Three quarks of masses 1, 3/2 and 3 with a Coulomb strength of 0.6

In the 3D continuum (ħ = 1), with no exchange symmetry imposed, H = p₁²/2 + p₂²/3 + p₃²/6 + Σ (rᵢⱼ − 0.6/rᵢⱼ). Bound the lowest energy E at zero total momentum.

Final and intermediate bounds are rounded outwards (lower ones down, upper ones up), with their coefficients rounded in the safe direction. Gaps come from the printed numbers.

1. Sharing the kinetic energy. Each of these momenta is conjugate to its pair's separation, and is squared using p₁ + p₂ + p₃ = 0:
k₁₂ = 0.58p₁ − 0.42p₂, k₁₂² = 0.58p₁² + 0.42p₂² − 0.2436p₃²
k₁₃ = 2p₁/3 − p₃/3, k₁₃² = 2p₁²/3 − 2p₂²/9 + p₃²/3
k₂₃ = 0.6p₂ − 0.4p₃, k₂₃² = −0.24p₁² + 0.6p₂² + 0.4p₃²
The kinetic energy is at least 0.508k₁₂² + 0.438k₁₃² + 0.361k₂₃², term by term:
p₁²: 0.58·0.508 + (2/3)·0.438 − 0.24·0.361 = 1/2
p₂²: 0.42·0.508 − (2/9)·0.438 + 0.6·0.361 ≤ 1/3
p₃²: −0.2436·0.508 + (1/3)·0.438 + 0.4·0.361 ≤ 1/6

2. The pairs. H is at least the sum of three pair Hamiltonians, each its ak² plus its potential. If φu > 0 and Q = r(h − ε)(φu)/φ ≥ 0, then h ≥ ε, by Barta's inequality. The polynomial u is the series solution of Q = 0, cut off and rounded down.
As 0.508 ≥ 1/1.97, pair 12 is at least h/1.97, with h = −∇² − 1.182/r + 1.97r.
ε = 2.23, φ = exp(−2.7r): Q = −ru″ − (2 − 5.4r)u′ + (4.218 − 9.52r + 1.97r²)u.
Then u = 1 + 2.109r + 1.794r² + 0.7362r³ gives Q ≥ 0.000362r + 0.000212r² + 2.1075r³ − 3.4745r⁴ + 1.4503r⁵ ≥ 0, as 3.4745² ≤ 4·2.1075·1.4503.
As 0.438 ≥ 1/2.29, pair 13 is at least h/2.29, with h = −∇² − 1.374/r + 2.29r.
ε = 2.28, φ = exp(−2.8r): Q = −ru″ − (2 − 5.6r)u′ + (4.226 − 10.12r + 2.29r²)u.
Then u = 1 + 2.113r + 1.773r² + 0.6880r³ gives Q ≥ 0.004338r + 0.000738r² + 1.3618r³ − 2.9024r⁴ + 1.5755r⁵ ≥ 0, as 2.9024² ≤ 4·1.3618·1.5755.
As 0.361 ≥ 1/2.78, pair 23 is at least h/2.78, with h = −∇² − 1.668/r + 2.78r.
ε = 2.29, φ = exp(−3.1r): Q = −ru″ − (2 − 6.2r)u′ + (4.532 − 11.9r + 2.78r²)u.
Then u = 1 + 2.266r + 2.069r² + 0.9039r³ gives Q ≥ 0.004712r + 0.000108r² + 2.5873r³ − 5.0046r⁴ + 2.5128r⁵ ≥ 0, as 5.0046² ≤ 4·2.5873·2.5128.
So E ≥ 2.23/1.97 + 2.28/2.29 + 2.29/2.78 ≥ 2.951.

3. A Gaussian. Take ψ = exp(−(2r₁₂² + 3r₁₃² + 4r₂₃²)/2), and read its coefficients as conductances, with Laplacian
L = [5, −2, −3; −2, 6, −4; −3, −4, 7].
With node 3 grounded, its inverse is [6, 2; 2, 5]/26.
The resistances Rᵢⱼ are 7 (12), 6 (13) and 5 (23), over 26. Each component of rᵢⱼ has the variance Rᵢⱼ/2, so ⟨r⟩ = 2√(R/π) and ⟨1/r⟩ = 2/√(πR), while ⟨pᵢ²⟩ = 3Lᵢᵢ/2. The kinetic energy is (3/4)(5 + 6/(3/2) + 7/3) = 17/2, Σ⟨1/r⟩ = 2√(26/π)·(1/√7 + 1/√6 + 1/√5) ≥ 7.0966, and Σ⟨r⟩ = 2(√7 + √6 + √5)/√(26π) ≤ 1.6224.

4. The upper bound. Stretching that state by t gives ⟨H⟩ ≤ 17/(2t²) + 1.6224t − 4.2579/t. At t = 1.8, E ≤ 3.179.

Result: 2.951 ≤ E ≤ 3.179. The gap is 8.7% of the trial state's kinetic energy, (17/2)/1.8² ≈ 2.62. Exact pair levels, which guided each ε, would give 3.040, and a basis of Gaussians gives 3.086 (both uncertified).

Second case. With no exchange symmetry imposed, H = p₁²/2 + p₂²/3 + p₃²/6 + Σ (rᵢⱼ − 1/rᵢⱼ).

1. Sharing the kinetic energy.
k₁₂ = 0.6p₁ − 0.4p₂, k₁₂² = 0.6p₁² + 0.4p₂² − 0.24p₃²
k₁₃ = 2p₁/3 − p₃/3, k₁₃² = 2p₁²/3 − 2p₂²/9 + p₃²/3
k₂₃ = 0.6p₂ − 0.4p₃, k₂₃² = −0.24p₁² + 0.6p₂² + 0.4p₃²
The kinetic energy is at least 0.511k₁₂² + 0.422k₁₃² + 0.371k₂₃², term by term:
p₁²: 0.6·0.511 + (2/3)·0.422 − 0.24·0.371 ≤ 1/2
p₂²: 0.4·0.511 − (2/9)·0.422 + 0.6·0.371 ≤ 1/3
p₃²: −0.24·0.511 + (1/3)·0.422 + 0.4·0.371 ≤ 1/6

2. The pairs.
As 0.511 ≥ 1/1.96, pair 12 is at least h/1.96, with h = −∇² − 1.96/r + 1.96r.
ε = 1.08, φ = exp(−2.5r): Q = −ru″ − (2 − 5r)u′ + (3.04 − 7.33r + 1.96r²)u.
Then u = 1 + 1.52r + 0.815r² gives Q ≥ 0.0008r + 1.446r² − 2.995r³ + 1.597r⁴ ≥ 0, as 2.995² ≤ 4·1.446·1.597.
As 0.422 ≥ 1/2.37, pair 13 is at least h/2.37, with h = −∇² − 2.37/r + 2.37r.
ε = 0.75, φ = exp(−2.7r): Q = −ru″ − (2 − 5.4r)u′ + (3.03 − 8.04r + 2.37r²)u.
Then u = 1 + 1.51r + 0.781r² gives Q ≥ 0.01 + 0.0033r + 1.030r² − 2.701r³ + 1.850r⁴ ≥ 0, as 2.701² ≤ 4·1.030·1.850.
As 0.371 ≥ 1/2.70, pair 23 is at least h/2.70, with h = −∇² − 2.7/r + 2.70r.
ε = 0.44, φ = exp(−2.9r): Q = −ru″ − (2 − 5.8r)u′ + (3.1 − 8.85r + 2.7r²)u.
Then u = 1 + 1.55r + 0.824r² gives Q ≥ 0.001r + 1.095r² − 3.108r³ + 2.224r⁴ ≥ 0, as 3.108² ≤ 4·1.095·2.224.
So E ≥ 1.08/1.96 + 0.75/2.37 + 0.44/2.70 ≥ 1.030.

3. A Gaussian. As in the last case.

4. The upper bound. Stretching that state by t gives ⟨H⟩ ≤ 17/(2t²) + 1.6224t − 7.0966/t. At t = 1.55, E ≤ 1.475.

Result: 1.030 ≤ E ≤ 1.475. The gap is 12.6% of the trial state's kinetic energy, (17/2)/1.55² ≈ 3.54. Exact pair levels would give 1.169, and a basis of Gaussians gives 1.268 (both uncertified).